Forces and potentials from energy bounds for ¹A₁, ³B₂ and ¹B₂ in Be₂Li⁹⁺ (isosceles triangle with apex angle 90°, R = 0.5 bohr)

Two electrons move in the continuum around fixed nuclei: Be(1) and Be(2) are each a distance R from Li, at an angle of 90°, where R = 0.5. In atomic units Ĥ = h₁ + h₂ + 1/r₁₂, with h = −∇²/2 − 4/r_Be(1) − 3/r_Li − 4/r_Be(2). Energies omit the nuclear repulsion, 2·12/0.5 + 16/0.707 ≈ 70.63. The point group is C2v, with Be(1) at (0, 0.35, −0.10), Li at (0, 0, 0.26) and Be(2) at (0, −0.35, −0.10). In each of the sectors ¹A₁ (totally symmetric), ³B₂ (transforming like y) and ¹B₂, the levels are E₀ ≤ E₁ ≤ …, with each multiplet counted once. What does an enclosure of E₀ prove about the exact state?

Bounds are rounded outwards (lower ones and ρ down, upper ones up), and the factor 2λ + 2c − s is rounded up. Relative widths come from the printed numbers.

Certified lower bounds on the levels of h include −22.448 (1a₁), −16.649 (1b₂), −12.991 (2a₁) and −7.124 (2b₂). Their sums bound the levels of Ĥ, as the repulsion is positive. Bazley's projection, 1/r₁₂ ≥ (Q r₁₂ Q)⁻¹ with Q spanned by the pairs of 39 orbitals, restores part of it:

sector | some low configurations without repulsion | Bazley's E₀ ≥ | Bazley's E₁ ≥
¹A₁ | (1a₁)² −44.896, 1a₁ 2a₁ −35.439, (1b₂)² −33.298 | −42.668 | −33.433
³B₂ | 1a₁ 1b₂ −39.097, 1b₂ 2a₁ −29.640, 1a₁ 2b₂ −29.572 | −37.611 | −28.498
¹B₂ | 1a₁ 1b₂ −39.097, 1b₂ 2a₁ −29.640, 1a₁ 2b₂ −29.572 | −36.688 | −28.535

A normalized ψ of K correlated Gaussians has λ = ⟨Ĥ⟩ and r = (Ĥ − λ)ψ. Even with half its kinetic energy, h is certified to stay above −30. So with T the electrons' kinetic energy and any s > 0, Ĥ + c ≥ (T + s)/2 for c = 60 + s/2. Given ρ ≤ E₁ and μ ≥ ⟨r|(Ĥ + c)⁻¹|r⟩, the weighted Temple inequality bounds λ − E₀ by ε = μ(ρ + c)/(ρ − λ). Where Bazley's bound on E₀ is closer, ε is the distance to that. The part χ of ψ orthogonal to the exact state lies above ρ and has ⟨χ|Ĥ − E₀|χ⟩ ≤ ε, so ‖χ‖² ≤ b = ε/(ρ − λ) and ⟨χ|T|χ⟩ ≤ τ = 2ε + (2λ + 2c − s)b. By hydrogen's inequality ⟨χ|1/r|χ⟩ ≤ ‖χ‖‖∇χ‖, its 1/r₁₂ is at most √(bτ), and its Σ1/r over both electrons twice that. For an operator A ≥ 0, √⟨A⟩ obeys the triangle inequality, so the exact mean lies between the two values (√⟨ψ|A|ψ⟩ ± √⟨χ|A|χ⟩)², once the larger is divided by 1 − b. Each step is rounded outwards, with μ covering the rounding of λ, and each ± has one more unit in its last digit for the rounding of the root before it.

¹A₁ has ρ = −33.44, s = 10 and c = 65. Some smaller bases give:

K | λ | μ | ε | b | τ | √(T in ψ) ± √τ | exact T
32 | −42.5368 | 0.00601 | 0.0209 | 0.00230 | 0.123 | 4.073 ± 0.352 | [13.8, 19.7]
64 | −42.53883 | 0.000731 | 0.00254 | 0.000280 | 0.0149 | 4.073 ± 0.124 | [15.5, 17.7]
128 | −42.539080 | 7.46×10⁻⁵ | 0.000259 | 2.85×10⁻⁵ | 0.00152 | 4.0733 ± 0.0391 | [16.27, 16.92]

At K = 256 (84 s), λ = −42.5391042 and μ = 1.03×10⁻⁵. Rounding up, ε = 0.0000358, b = 0.0000358/9.0991042 = 3.94×10⁻⁶, τ = 2·0.0000358 + 34.93·3.94×10⁻⁶ = 0.000210 and √(bτ) = 2.88×10⁻⁵.

A | mean in ψ | its root ± √(bound in χ) | exact mean | relative width
T | 16.59181 | 4.0733 ± 0.0146 | [16.47, 16.72] | 1.5%
1/r₁₂ | 2.254660 | 1.50155 ± 0.00538 | [2.238, 2.271] | 1.5%
Σ1/r_Be(1) | 5.478967 | 2.34072 ± 0.00760 | [5.443, 5.515] | 1.3%
Σ1/r_Li | 5.851282 | 2.41894 ± 0.00760 | [5.814, 5.889] | 1.3%

³B₂ has ρ = −28.498, s = 10 and c = 65. Some smaller bases give:

K | λ | μ | ε | b | τ | √(T in ψ) ± √τ | exact T
32 | −37.5772 | 0.00469 | 0.0189 | 0.00209 | 0.132 | 4.658 ± 0.365 | [18.4, 25.3]
64 | −37.57889 | 0.000487 | 0.00196 | 0.000216 | 0.0137 | 4.658 ± 0.119 | [20.6, 22.9]
128 | −37.579053 | 5.81×10⁻⁵ | 0.000234 | 2.58×10⁻⁵ | 0.00163 | 4.6579 ± 0.0405 | [21.32, 22.08]

At K = 256 (89 s), λ = −37.5790715 and μ = 8.75×10⁻⁶. Rounding up, ε = 0.0000352, b = 0.0000352/9.0810715 = 3.88×10⁻⁶, τ = 2·0.0000352 + 44.85·3.88×10⁻⁶ = 0.000245 and √(bτ) = 3.09×10⁻⁵.

A | mean in ψ | its root ± √(bound in χ) | exact mean | relative width
T | 21.69561 | 4.6579 ± 0.0158 | [21.54, 21.85] | 1.4%
1/r₁₂ | 1.488053 | 1.21986 ± 0.00557 | [1.474, 1.502] | 1.9%
Σ1/r_Be(1) | 5.788648 | 2.40596 ± 0.00788 | [5.750, 5.827] | 1.3%
Σ1/r_Li | 4.817852 | 2.19496 ± 0.00788 | [4.783, 4.853] | 1.5%

¹B₂ has ρ = −28.535, s = 10 and c = 65. Some smaller bases give:

K | λ | μ | ε | b | τ | √(T in ψ) ± √τ | exact T
32 | −36.4774 | 0.00769 | 0.0354 | 0.00446 | 0.281 | 4.542 ± 0.532 | [16.0, 25.9]
64 | −36.48016 | 0.000825 | 0.00379 | 0.000478 | 0.0301 | 4.543 ± 0.175 | [19.0, 22.3]
128 | −36.480444 | 8.01×10⁻⁵ | 0.000368 | 4.64×10⁻⁵ | 0.00292 | 4.5427 ± 0.0542 | [20.14, 21.14]

At K = 256 (85 s), λ = −36.4804703 and μ = 1.27×10⁻⁵. Rounding up, ε = 0.0000583, b = 0.0000583/7.9454703 = 7.34×10⁻⁶, τ = 2·0.0000583 + 47.04·7.34×10⁻⁶ = 0.000462 and √(bτ) = 5.83×10⁻⁵.

A | mean in ψ | its root ± √(bound in χ) | exact mean | relative width
T | 20.63578 | 4.5427 ± 0.0216 | [20.44, 20.84] | 1.9%
1/r₁₂ | 2.487339 | 1.57713 ± 0.00765 | [2.463, 2.512] | 2.0%
Σ1/r_Be(1) | 5.59904 | 2.3662 ± 0.0109 | [5.54, 5.66] | 2.1%
Σ1/r_Li | 4.93710 | 2.2220 ± 0.0109 | [4.888, 4.986] | 2.0%

The total energy E is E₀ ∈ [λ − ε, λ] plus the centres' own [70.6274, 70.6275]. The virial theorem gives the force on a uniform stretch, −R dE/dR = E + ⟨T⟩:

state | E | E + ⟨T⟩ | dE/dR | the frame tends to
¹A₁ | [28.0882, 28.0884] | [44.5582, 44.8084] | [−89.62, −89.11] | expand
³B₂ | [33.0482, 33.0485] | [54.5882, 54.8985] | [−109.80, −109.17] | expand
¹B₂ | [34.1468, 34.1471] | [54.5868, 54.9871] | [−109.98, −109.17] | expand

The exact means are ordered as follows.
T: ¹A₁ < ¹B₂ < ³B₂
1/r₁₂: ³B₂ < ¹A₁ < ¹B₂
Σ1/r_Be(1): ¹A₁ < ¹B₂ < ³B₂
Σ1/r_Li: ³B₂ < ¹B₂ < ¹A₁